Anticommutation bounds for the Kitaev model in a field on a 16-site fragment of the honeycomb lattice

With Pauli matrices X, Y, Z on 16 sites, H is the sum of
XᵢXⱼ on i–j = 1–2, 4–7, 5–6, 8–12, 9–10, 13–16, 14–15
YᵢYⱼ on i–j = 1–4, 3–6, 5–8, 7–11, 9–13, 12–15
ZᵢZⱼ on i–j = 2–5, 6–9, 7–8, 11–14, 12–13
−2Zᵢ on every site
Bound its lowest eigenvalue E₀.

Bounds, including those on the stars' eigenvalues, are rounded outwards (lower ones down, upper ones up). Percentages come from the printed bounds.

The 34 terms alone give E₀ ≥ −18×1 − 16×2 = −50. If strings P anticommute in pairs, (Σ cP)² = Σ c². Split H into such groups, and add up their minima:
  X₁X₂ + Y₁Y₄ − 2Z₁ ≥ −√6
  X₄X₇ + Y₇Y₁₁ − 2Z₇ ≥ −√6
  X₅X₆ + Y₃Y₆ − 2Z₆ ≥ −√6
  X₈X₁₂ + Y₅Y₈ − 2Z₈ ≥ −√6
  X₉X₁₀ − 2Z₁₀ ≥ −√5
  X₁₃X₁₆ + Y₉Y₁₃ − 2Z₁₃ ≥ −√6
  X₁₄X₁₅ + Y₁₂Y₁₅ − 2Z₁₅ ≥ −√6
  the 14 terms left, one by one, ≥ −23
So E₀ ≥ −6×√6 − √5 − 5×1 − 9×2 ≥ −39.934.

Halving some terms between two groups does better:
  0.5X₁X₂ + 0.5Y₁Y₄ − 2Z₁ ≥ −√4.5
  0.5X₁X₂ − 2Z₂ ≥ −√4.25
  0.5X₄X₇ + 0.5Y₁Y₄ − 2Z₄ ≥ −√4.5
  0.5X₄X₇ + 0.5Y₇Y₁₁ − 2Z₇ ≥ −√4.5
  0.5X₅X₆ + 0.5Y₃Y₆ − 2Z₆ ≥ −√4.5
  0.5X₅X₆ + 0.5Y₅Y₈ − 2Z₅ ≥ −√4.5
  0.5X₈X₁₂ + 0.5Y₅Y₈ − 2Z₈ ≥ −√4.5
  0.5X₈X₁₂ + 0.5Y₁₂Y₁₅ − 2Z₁₂ ≥ −√4.5
  0.5X₉X₁₀ + 0.5Y₉Y₁₃ − 2Z₉ ≥ −√4.5
  0.5X₉X₁₀ − 2Z₁₀ ≥ −√4.25
  0.5X₁₃X₁₆ + 0.5Y₉Y₁₃ − 2Z₁₃ ≥ −√4.5
  0.5X₁₃X₁₆ − 2Z₁₆ ≥ −√4.25
  0.5X₁₄X₁₅ + 0.5Y₁₂Y₁₅ − 2Z₁₅ ≥ −√4.5
  0.5X₁₄X₁₅ − 2Z₁₄ ≥ −√4.25
  0.5Y₃Y₆ − 2Z₃ ≥ −√4.25
  0.5Y₇Y₁₁ − 2Z₁₁ ≥ −√4.25
  the 5 terms left, one by one, ≥ −5
So E₀ ≥ −10×√4.5 − 6×√4.25 − 5×1 ≥ −38.583.

Or split H into stars, each with the field on a site and half of each of its bonds. Their lowest eigenvalues are at least −2.122 for {1,4,15}, −2.55 for {2,11,14}, −2.062 for {3,10,16} and −2.599 for {5…9,12,13}, so E₀ ≥ −38.395.

From above, take a stabilizer state with Z₁ = Z₂ = Z₃ = Z₄ = Z₅ = Z₆ = Z₇ = Z₈ = Z₉ = Z₁₀ = Z₁₁ = Z₁₂ = Z₁₃ = Z₁₄ = Z₁₅ = Z₁₆ = +1. Then Z₂Z₅ = Z₂·Z₅ = +1 (frustrated), Z₆Z₉ = Z₆·Z₉ = +1 (frustrated), Z₇Z₈ = Z₇·Z₈ = +1 (frustrated), Z₁₁Z₁₄ = Z₁₁·Z₁₄ = +1 (frustrated) and Z₁₂Z₁₃ = Z₁₂·Z₁₃ = +1 (frustrated). The other 13 terms average 0, as each anticommutes with one of these (X₁X₂ with Z₁, X₄X₇ with Z₄, X₅X₆ with Z₅, X₈X₁₂ with Z₈, X₉X₁₀ with Z₉, X₁₃X₁₆ with Z₁₃, X₁₄X₁₅ with Z₁₄, Y₁Y₄ with Z₁, …). So E₀ ≤ −16×2 + 5×1 = −27.

A Lanczos vector on 65,536 states certifies E₀ ≤ −29.26972. Relative to that upper bound, the groups are 32% off, the stars 31% and the stabilizer state 7.8%. A moment bound minimizes ⟨H⟩ requiring only ⟨O†O⟩ ≥ 0, for O in the span of 1 and:
  the 48 single Paulis (210 moments after symmetry): E₀ ≥ −31.013, 6.0% off
  the 34 terms, knowing only which anticommute (Lovász): E₀ ≥ −38.369, 31% off
  the terms, with their true products (527 moments): E₀ ≥ −29.369, 0.34% off
  + all strings on a site or bond (2327 moments, 3 s): E₀ ≥ −29.2749, 0.018% off
  + products of touching terms (3090 moments, 9 s): E₀ ≥ −29.2708, 0.0037% off

Uncertified means of each type of term:
term | Lovász | last relaxation | a ground state
XX | −0.206 | −0.313 | −0.313
YY | −0.207 | −0.323 | −0.323
ZZ | −0.965 | 0.785 | 0.785
Z | 0.965 | 0.908 | 0.909